Kambe's coupling scheme for a Heisenberg magnet on a square pyramid

Site i has spin sᵢ and spin vector Sᵢ (ħ = 1). Find the lowest eigenvalue E₀, and the fields h at which the magnetization jumps when −hΣᵢ Sᵢᶻ is added, for
  (a) H = 2S₁·S₃ + 3S₁·S₄ + 3S₁·S₅ + 2S₂·S₃ + 3S₂·S₄ + 3S₂·S₅ + 3S₃·S₄ + 3S₃·S₅, with all spins 1
  (b) H = 2S₁·S₃ + S₁·S₄ + S₁·S₅ + 2S₂·S₃ + S₂·S₄ + S₂·S₅ + S₃·S₄ + S₃·S₅, with spin 1/2 on sites 1, 2, 4 and 5; 1 on site 3
  (c) H = S₁·S₃ + S₁·S₄ + S₁·S₅ + S₂·S₃ + S₂·S₄ + S₂·S₅ + S₃·S₄ + S₃·S₅, with all spins 1/2

(a) Let A = S₁ + S₂, B = A + S₃, C = S₄ + S₅, S = B + C. Then
  H = 2A·S₃ + 3B·C = −A² − (1/2)B² − (3/2)C² + (3/2)S² − 2.
These squares commute, a group of spin p has the square p(p + 1), and only the triangle rule ties their spins. For each spin of each group, keep the least sum of the terms within it, with the spins of its two parts that reach it:
  For A, spin 0 gives 0; 1 gives −2; 2 gives −6
  For B, spin 0 from (1, 1) gives −2; 1 from (2, 1) gives −6 − 1 = −7; 2 from (2, 1) gives −6 − 3 = −9; 3 from (2, 1) gives −6 − 6 = −12
  For C, spin 0 gives 0; 1 gives −3; 2 gives −9
  For S, spin 0 from (2, 2) gives −9 − 9 = −18; 1 from (3, 2) gives −12 − 9 + 3 = −18; 2 from (3, 2) gives −12 − 9 + 9 = −12; 3 from (3, 2) gives −12 − 9 + 18 = −3; 4 from (3, 2) gives −12 − 9 + 30 = 9; 5 from (3, 2) gives −12 − 9 + 45 = 24

So E₀ = −18 − 2 = −20, at total spin 0 or 1. Minimizing each square separately would give −23, 15% too low. The slopes of the lower convex hull of the last line are the fields: the magnetization jumps to 2 at h = 6, to 3 at h = 9, to 4 at h = 12 and to 5 at h = 15.

(b) With the same groups,
  H = 2A·S₃ + B·C = −A² + (1/2)B² − (1/2)C² + (1/2)S² − 2.
The least partial sums are
  For A, spin 0 gives 0; 1 gives −2
  For B, spin 0 from (1, 1) gives −2; 1 from (1, 1) gives −2 + 1 = −1; 2 from (1, 1) gives −2 + 3 = 1
  For C, spin 0 gives 0; 1 gives −1
  For S, spin 0 from (0, 0) gives −2; 1 from (0, 1) gives −2 − 1 + 1 = −2; 2 from (1, 1) gives −1 − 1 + 3 = 1; 3 from (2, 1) gives 1 − 1 + 6 = 6

So E₀ = −2 − 2 = −4, at total spin 0 or 1. Minimizing each square separately would give −5, 25% too low. The magnetization jumps to 2 at h = 3 and to 3 at h = 5.

(c) With the same groups,
  H = A·S₃ + B·C = −(1/2)A² − (1/2)C² + (1/2)S² − 3/8.
The least partial sums are
  For A, spin 0 gives 0; 1 gives −1
  For B, spin 1/2 from (1, 1/2) gives −1; 3/2 from (1, 1/2) gives −1
  For C, spin 0 gives 0; 1 gives −1
  For S, spin 1/2 from (1/2, 1) gives −1 − 1 + 3/8 = −13/8; 3/2 from (1/2, 1) gives −1 − 1 + 15/8 = −1/8; 5/2 from (3/2, 1) gives −1 − 1 + 35/8 = 19/8

So E₀ = −13/8 − 3/8 = −2, at total spin 1/2. Every square is at its own optimum. The magnetization jumps to 3/2 at h = 3/2 and to 5/2 at h = 5/2.